Partition function of an Ising spin glass on a preferential-attachment graph

Spins σ = ±1 on sites a to n have H = −ΣJσσ′ over 24 bonds.
J = 1: ad, be, bn, ce, cg, ci, cj, dj, fh, gk
J = −1: ac, ag, al, bc, bf, bi, bk, bm, cd, cl, ef, gh, im, kn
Bound ln Z at kT = 1.

Bounds are rounded outwards (lower ones down, upper ones up), and the gaps between them come from the printed numbers.

As a trial state, keep only the tree ad, ag, al, bf, bm, bn, cg, ci, cj, ef, gh, gk, kn. Correlations multiply along it, with t = tanh(1) = 0.7616, so the other bonds' J⟨σσ⟩ are: ac via g, t²; bc via nkg, t⁴; be via f, t²; bi via nkgc, t⁵; bk via n, t²; cd via ga, t³; ce via gknbf, −t⁶; cl via ga, −t³; dj via agc, −t⁴; fh via bnkg, −t⁵; im via cgknb, −t⁶. Gibbs–Bogoliubov adds (3t² − 2t⁶)/T to 14 ln 2 + 13 ln cosh(1), so ln Z ≥ 16.693. Retuning the tree's correlations gives 17.829, with al moving most, to −0.01.

If a random tree contains each bond with probability ρ, then H is the mean of tree models with couplings J/ρ, and convexity bounds ln Z from above. With the two trees
ac, ad, be, bf, bi, bm, bn, ce, cj, cl, gh, gk, kn
ag, al, bc, bk, bn, cd, ce, cg, ci, dj, ef, fh, im
equally likely, ln Z ≤ 14 ln 2 + 11 ln cosh(2) + 2 ln cosh(1) ≤ 25.147. Over all 73,397 spanning trees, ρ is the effective resistance: it runs from about 0.37 on bc to about 0.68 on fh. The unrounded values give 25.067.

Any n sites can hold Σρ ≤ n − 1, and within that limit the best ρ evens out |J|/ρ. The densest part is the whole graph, with Σ|J| = 24 for 13 tree bonds. So ln Z ≤ 14 ln 2 + 13 ln cosh(24/13) ≤ 25.014, whatever the signs.

Splitting Z by the relative signs of some spins merges them into one, which feels the sum of their fields. Each line bounds one branch's ln Z with its own best ρ, after any constant ΣJσσ′/T among the merged spins.
b = e: field −2f − i − k − m + n; 1 + 13 ln 2 + ln cosh(2) + 5 ln cosh(9/5) + 6 ln cosh(5/3) ≤ 23.0564
b = −e: field −2c − i − k − m + n; −1 + 13 ln 2 + 3 ln cosh(2) + 7 ln cosh(13/7) + 2 ln cosh(1) ≤ 21.1701
b = e = m: field −2f − 2i − k + n; 12 ln 2 + 2 ln cosh(2) + 5 ln cosh(9/5) + 4 ln cosh(7/4) ≤ 20.984
b = e = −m: field −2f − k + n; 2 + 12 ln 2 + ln cosh(2) + 5 ln cosh(9/5) + 4 ln cosh(3/2) + ln cosh(1) ≤ 21.168
b = −e = m: field −2c − 2i − k + n; −2 + 12 ln 2 + 2 ln cosh(5/2) + 7 ln cosh(13/7) + 2 ln cosh(1) ≤ 19.129
b = −e = −m: field −2c − k + n; 12 ln 2 + ln cosh(2) + 7 ln cosh(13/7) + 3 ln cosh(1) ≤ 19.261
b = e = m = n: field −2f − 2i − 2k; 1 + 11 ln 2 + 3 ln cosh(2) + 7 ln cosh(13/7) ≤ 20.917
b = e = m = −n: field −2f − 2i; −1 + 11 ln 2 + 2 ln cosh(2) + 5 ln cosh(9/5) + 2 ln cosh(3/2) + ln cosh(1) ≤ 17.089
b = e = −m = n: field −2f − 2k; 3 + 11 ln 2 + 2 ln cosh(2) + 5 ln cosh(9/5) + 2 ln cosh(3/2) + ln cosh(1) ≤ 21.089
b = e = −m = −n: field −2f; 1 + 11 ln 2 + ln cosh(2) + 5 ln cosh(9/5) + 4 ln cosh(1) ≤ 17.354
b = −e = m = n: field −2c − 2i − 2k; −1 + 11 ln 2 + 2 ln cosh(5/2) + 6 ln cosh(2) + 2 ln cosh(1) ≤ 19.070
b = −e = m = −n: field −2c − 2i; −3 + 11 ln 2 + 2 ln cosh(5/2) + 5 ln cosh(9/5) + 3 ln cosh(1) ≤ 15.223
b = −e = −m = n: field −2c − 2k; 1 + 11 ln 2 + 7 ln cosh(2) + 3 ln cosh(1) ≤ 19.201
b = −e = −m = −n: field −2c; −1 + 11 ln 2 + ln cosh(2) + 5 ln cosh(9/5) + 4 ln cosh(1) ≤ 15.354
The table sums Z over these branches and those of further splits, giving each its own retuned tree for the lower bound. The spins are picked greedily for the upper bound, in an untimed search. Gaps are relative to ln Z − 14 ln 2, which by enumeration is 8.740.
spins merged | ln Z ≥ | ln Z ≤ | gap | time
be | 18.056 | 23.198 | 59% | 0.1 s
bem | 18.174 | 21.915 | 43% | 0.2 s
bemn | 18.111 | 21.866 | 43% | 0.4 s
bemnk | 18.204 | 21.878 | 42% | 0.8 s
bemnkh | 18.332 | 21.066 | 31% | 1 s
bemnkhc | 18.336 | 21.042 | 31% | 2 s
bemnkhca | 18.399 | 19.674 | 15% | 2 s

Of nine rings of 3 bonds, acl, bce, bim and cdj are frustrated; of eight rings of 4 bonds, acjd, adcl, agcl, bcef, bcim and beci are frustrated. Enumeration gives the levels −14 (×56), −12 (×154), −10 (×322), −8 (×740), … and ln Z = 18.444. Bethe's choice ρ = 1 gives 20.115, which the bounds already show to be too high. At other temperatures, without branching, ln Z is bounded as follows.
T | tree ≥ | exact | reweighted ≤
4 | 10.17 | 10.45 | 11.05
2 | 11.87 | 12.48 | 14.60
1/2 | 31.50 | 32.08 | 48.71
1/4 | 59.46 | 60.03 | 96.70